Bounds on the magnetization of the t–J model on the cross-linked ladder at n = 7/8

Spin-½ electrons move on an infinite one-dimensional lattice with sites A and B in each cell, and the operators c are projected so that no site is doubly occupied. Each cell's bonds, with the far end's cell offset in brackets, are of three types:
  α (legs): A–A(1), B–B(1), with t = −1, J = 0.4
  β (rungs): A–B, with t = −1, J = 0.4
  γ (diagonals): A–B(1), B–A(1), with t = 0.3, J = 0.04
Each site has five bonds.

  H = Σ_bonds [−t T_ij + J(S_i·S_j − (1/4) n_i n_j)],

with T_ij = Σ_σ (c†_iσ c_jσ + h.c.), n_i = n_i↑ + n_i↓ and S_i the spin at i. There are n = 7/8 electrons per site, or 7/4 per cell. Let m be twice the total Sᶻ per site, and e(m) the lowest energy per site at that m. How large can m be in a ground state, with and without a field term −b m?

Bounds are rounded outwards (lower ones down, upper ones up), and the lines' intercepts down; a tiny safety margin can shift even round values. Percentages come from the printed numbers, and the percentage of saturation is rounded up.

Lower bounds come from Anderson's argument. In a symmetry-averaged state equivalent terms have equal means, so one cell of H − μ Σ n_i − 2bSᶻ has the same mean as any cluster operator h with the same total coefficient for each type of term. That mean is at least the lowest level of h over all particle numbers. All sites are equivalent. The coefficients are optimized on the sites A0 B0 A1 B1 A2, and then on A0 B0 A1 B1 A2 B2 A3 B3 A4 B4, there with T_ij and S_i·S_j allowed on further pairs, in 11 s a point. Sites are named by position, so B1 is site B of cell 1. Upper bounds are from matrix-product states of bond dimension up to 56. The gap between the two is given relative to the energy 0.4573 that the lowest trial state gains over uncorrelated sites, filled at random. These have energy −0.1225.

At m = 1/8, with sites numbered from 1 as listed, the coefficients on five sites, at μ = 1.84 and b = 0.07, round to
  h = 0.91 T_13 + 0.62 T_24 + 0.47 T_35 + 0.46 T_12 + 0.54 T_34 − 0.22 T_14 − 0.3 T_23 − 0.08 T_45 + 0.37 S_1·S_3 + 0.06 S_2·S_4 + 0.37 S_3·S_5 + 0.09 S_1·S_2 + 0.31 S_3·S_4 + 0.09 S_1·S_4 + 0.01 S_2·S_3 − 0.02 S_4·S_5 − 0.27 n_1 n_3 − 0.04 n_2 n_4 + 0.11 n_3 n_5 + 0.07 n_1 n_2 − 0.17 n_3 n_4 − 0.06 n_1 n_4 − 0.12 n_2 n_3 + 0.16 n_4 n_5 − 0.72 n_1 − 0.78 n_2 − 0.86 n_3 − 0.79 n_4 − 0.53 n_5 − 0.03 Sᶻ_1 − 0.17 Sᶻ_3 − 0.03 Sᶻ_4 − 0.05 Sᶻ_5.
With 0, 1, 2, … electrons the lowest levels are about 0.00, −2.42, −4.00, −4.474, −4.495, −4.495. The proved minimum gives e ≥ [−4.4951 + 1.84 × 1.75 + 0.07 × 0.25]/2 = −0.6288. A separate certificate, not shown, has less rounded coefficients, and its own minimum over all particle numbers gives −0.6273.

At m = 3/4, the coefficients on five sites, at μ = 1.79 and b = 0.61, round to
  h = 0.91 T_13 + 0.79 T_24 + 0.3 T_35 + 0.45 T_12 + 0.55 T_34 − 0.29 T_14 − 0.28 T_23 − 0.03 T_45 + 0.13 S_1·S_3 + 0.12 S_2·S_4 + 0.55 S_3·S_5 + 0.26 S_1·S_2 + 0.14 S_3·S_4 + 0.14 S_1·S_4 + 0.11 S_2·S_3 − 0.17 S_4·S_5 − 0.28 n_1 n_3 − 0.07 n_2 n_4 + 0.15 n_3 n_5 + 0.08 n_1 n_2 − 0.18 n_3 n_4 − 0.11 n_1 n_4 − 0.12 n_2 n_3 + 0.21 n_4 n_5 − 0.69 n_1 − 0.78 n_2 − 0.84 n_3 − 0.78 n_4 − 0.49 n_5 − 0.38 Sᶻ_1 − 0.39 Sᶻ_2 − 0.87 Sᶻ_3 − 0.33 Sᶻ_4 − 0.47 Sᶻ_5.
The levels are about 0.00, −2.70, −4.09, −4.73, −4.800, −4.802. The proved minimum gives e ≥ [−4.8022 + 1.79 × 1.75 + 0.61 × 1.5]/2 ≥ −0.3774. A separate certificate with less rounded coefficients gives −0.3761.

The table's other lower bounds, including all those on 10 sites, come from separate certificates that are not shown. Unless stated otherwise, what follows uses the better lower bound in each row. Full polarization is m = 7/8. Each certificate holds at every m, as a line of slope b below e(m).
m | lower bound, 5 sites | lower bound, 10 sites | upper bound | gap | the better bound's line
0 | −0.6303 | −0.5911 | −0.5798 | 2.5% | −0.5911 + 0.001m
1/8 | −0.6273 | −0.5803 | −0.5654 | 3.3% | −0.5962 + 0.127m
3/8 | −0.5796 | −0.5304 | −0.5040 | 5.8% | −0.6377 + 0.286m
1/2 | −0.5266 | −0.4865 | −0.4685 | 3.9% | −0.706 + 0.439m
5/8 | −0.4519 | −0.4254 | −0.4126 | 2.8% | −0.7423 + 0.507m
3/4 | −0.3761 | −0.3603 | −0.3472 | 2.9% | −0.7586 + 0.531m
7/8 | −0.3001 | −0.2902 | −0.2825 | 1.7% | –
At full polarization any large enough b will do, so no line is listed.

Without a field, no line may lie above a trial energy at the ground state's m. Here the state with m = 0 reaches −0.5798, so m ≤ (−0.5798 + 0.5962)/0.127 ≤ 0.13. That is 15% of saturation at most. By convexity and spin reversal e(0) is the minimum, so full polarization costs at least −0.2902 + 0.5798 = 0.2896 and at most −0.2825 + 0.5911 = 0.3086 per site. To beat the state with m = 5/8, saturation needs b ≥ (−0.2902 + 0.4126)/0.25 ≥ 0.489.

In a field, m minimizes e − bm. A line a + sm and a trial value Φ of e − bm then require a + (s − b)m ≤ Φ.
  At b = 0.1 the state with m = 0 reaches −0.5798, so m ≤ (−0.5798 + 0.6377)/(0.286 − 0.1) ≤ 0.32.
  At b = 0.22 the state with m = 1/8 reaches −0.5929, so m ≤ (−0.5929 + 0.7060)/(0.439 − 0.22) ≤ 0.52.
  At b = 0.32 the state with m = 1/2 reaches −0.6285, so m ≥ (−0.6285 + 0.5962)/(0.127 − 0.32) ≥ 0.16 and m ≤ (−0.6285 + 0.7423)/(0.507 − 0.32) ≤ 0.61.
  At b = 0.42 the state with m = 1/2 reaches −0.6785, so m ≥ (−0.6785 + 0.6377)/(0.286 − 0.42) ≥ 0.30 and m ≤ (−0.6785 + 0.7586)/(0.531 − 0.42) ≤ 0.73.

Convexity also brackets the field that holds a given m between chords (lower limits under 0.01 are left out):
  m = 1/8: b ≤ (−0.4685 + 0.5803)/0.375 ≤ 0.30
  m = 3/8: b ≥ (−0.5304 + 0.5654)/0.25 ≥ 0.14 and b ≤ (−0.4126 + 0.5304)/0.25 ≤ 0.48
  m = 1/2: b ≥ (−0.4865 + 0.5654)/0.375 ≥ 0.21 and b ≤ (−0.2825 + 0.4865)/0.375 ≤ 0.55
  m = 5/8: b ≥ (−0.4254 + 0.4685)/0.125 ≥ 0.34 and b ≤ (−0.2825 + 0.4254)/0.25 ≤ 0.58
  m = 3/4: b ≥ (−0.3603 + 0.4685)/0.25 ≥ 0.43 and b ≤ (−0.2825 + 0.3603)/0.125 ≤ 0.63